Certifying the spin gap of a C₁₂H₁₂ non-Kekulé diradical with one octagon in the extended Hubbard model

The molecule is C₁₂H₁₂, with the SMILES [CH2]C(=C)C1=CC=CC([CH2])=CC=C1. Its 12 carbons, numbered in that order, have one π orbital each, and the 12 bonds are 1–2–3, 4–5–6–7–8–9, 10–11–12, 2–4, 4–12 and 8–10. The Hamiltonian is H = −t Σ hᵢⱼ + U Σ nᵢ↑nᵢ↓ + V Σ (nᵢ − 1)(nⱼ − 1), where hᵢⱼ = Σσ (c†ᵢσ cⱼσ + h.c.) hops along a bond. Here t = 1, U = 6 and V = 1.5 on the bonds, so energies are in units of t.

For 12 π electrons in this finite lattice model, E(S) is the lowest energy with total spin S. Which spin lies lowest, and by how much?

Bounds are rounded outwards (lower ones down, upper ones up). Gaps and ratios come from the rounded numbers.

The Hückel levels are ±2.2005, ±1.8727, ±1.4142, ±1.2219, ±0.3972 and 0 (twice), so 12 free electrons leave an open shell, with two in the two orbitals at 0. That level is spanned by |1⟩ − |3⟩ and |5⟩ − |7⟩ + |10⟩ − |12⟩, which share no atom. Atoms 1, 3, 4, 6, 8 and 11 form one sublattice, against six in the other, so Ovchinnikov's rule suggests S = 0. The table has the first four of the seven possible spins.

S | multiplets | free electrons | E(S) ≤ (Lanczos vector)
0 | 226,512 | −14.21 | −5.9732
1 | 382,239 | −14.21 | −5.9307
2 | 196,625 | −13.42 | −5.5273
3 | 44,044 | −10.97 | −4.5110

The trial states suggest Δ = E(1) − E(0) ≈ 0.0425, but a positive lower bound on Δ needs a lower bound on E(1) above −5.9732. We minimize ⟨H⟩ over moments for which ⟨A†B⟩ is a positive semidefinite matrix, and verify the dual solution in interval arithmetic. The sector enters as ⟨A†Z⟩ = 0 for Z = Σnᵢ − 12 and the total Sᶻ − S and S⁺, which annihilate a multiplet's top state. Moments are averaged over particle–hole conjugation and the four permutations of the atoms that preserve H. Rung 0 draws A and B from 1, cᵢσ, nᵢ, nᵢ↑nᵢ↓, cᵢ↑cᵢ↓ and the spins Sᵢ, and each later rung adds a family, all together with adjoints, spin-rotated images and i ↔ j.

rung | added | moments | seconds | E(0) ≥ | E(1) ≥ | Δ ≥ | Δ ≤
0 | – | 166 and 292 | 0.3 | −14.2131 | −14.2131 | −8.2399 | 8.2824
1 | nᵢ↓cᵢ↑ on the 12 atoms | 214 and 393 | 0.4 | −9.2083 | −8.9958 | −3.0226 | 3.2776
2 | c†c and cc on all 66 pairs (the D, Q and G conditions) | 1337 and 3427 | 59 | −6.5610 | −6.4542 | −0.4810 | 0.6303
3 | Sᶻᵢcⱼ↑ + S⁻ᵢcⱼ↓ on the 12 bonds | 1451 and 3651 | 58 | −6.4015 | −6.3451 | −0.3719 | 0.4708
4 | nᵢcⱼ↑ on the 12 bonds | 1653 and 4066 | 79 | −6.3226 | −6.2728 | −0.2996 | 0.3919

No rung proves Δ > 0: the last leaves 0.3421 between the bounds on E(1), which is 8.0 times the expected gap. The differences of each rung's two lower bounds, 0.2125, 0.1068, 0.0564 and 0.0498 from rung 1 on, are only estimates. At rung 1, a rotation-invariant mixture with only ⟨S²⟩ ≥ 2 has 214 moments and gives E(1) ≥ −9.2083, a loss of 0.2125. Keeping Sᶻ = 1 but dropping the condition on S⁺ gives −8.9958, with no loss at these digits.

Some uncertified moments at rung 4, beside the symmetry-averaged trial states', are:

moment | S = 0, optimum | S = 0, trial | S = 1, optimum | S = 1, trial
⟨Sᶻ₁⟩ | 0.000 | 0.000 | 0.277 | 0.294
⟨Sᶻ₂⟩ | 0.000 | 0.000 | −0.085 | −0.095
⟨Sᶻ₄⟩ | 0.000 | 0.000 | −0.005 | −0.044
⟨Sᶻ₅⟩ | 0.000 | 0.000 | 0.105 | 0.132
⟨Sᶻ₆⟩ | 0.000 | 0.000 | −0.042 | −0.081
⟨Sᶻ₇⟩ | 0.000 | 0.000 | 0.138 | 0.157
⟨Sᶻ₈⟩ | 0.000 | 0.000 | −0.062 | −0.099
⟨Sᶻ₉⟩ | 0.000 | 0.000 | 0.198 | 0.234
⟨h₁₂⟩ | 0.921 | 0.921 | 0.911 | 0.926
⟨h₂₄⟩ | 0.637 | 0.596 | 0.636 | 0.534
⟨h₄₅⟩ | 0.880 | 0.855 | 0.872 | 0.860
⟨h₅₆⟩ | 0.900 | 0.842 | 0.903 | 0.851
⟨h₆₇⟩ | 0.990 | 0.996 | 0.971 | 0.979
⟨h₇₈⟩ | 0.741 | 0.681 | 0.751 | 0.692
⟨h₈₉⟩ | 0.994 | 1.026 | 0.958 | 1.003
electrons per orbital at −1.2219 | 1.671 | 1.648 | 1.664 | 1.649
electrons per orbital at −0.3972 | 1.394 | 1.357 | 1.355 | 1.345
electrons per orbital at 0.0000 | 1.000 | 1.000 | 1.000 | 1.000
electrons per orbital at 0.3972 | 0.606 | 0.643 | 0.645 | 0.655

For other values of V the first rungs give these lower bounds on Δ.

V | E(0) ≤ | E(1) ≤ | difference | rung 1 | rung 2
0 | −4.875 | −4.837 | 0.038 | −1.078 | −0.528
0.75 | −5.372 | −5.332 | 0.040 | −1.856 | −0.483
3 | −7.754 | −7.711 | 0.043 | −7.500 | −0.977
6 | −37.682 | −31.973 | 5.709 | −2.868 | 4.273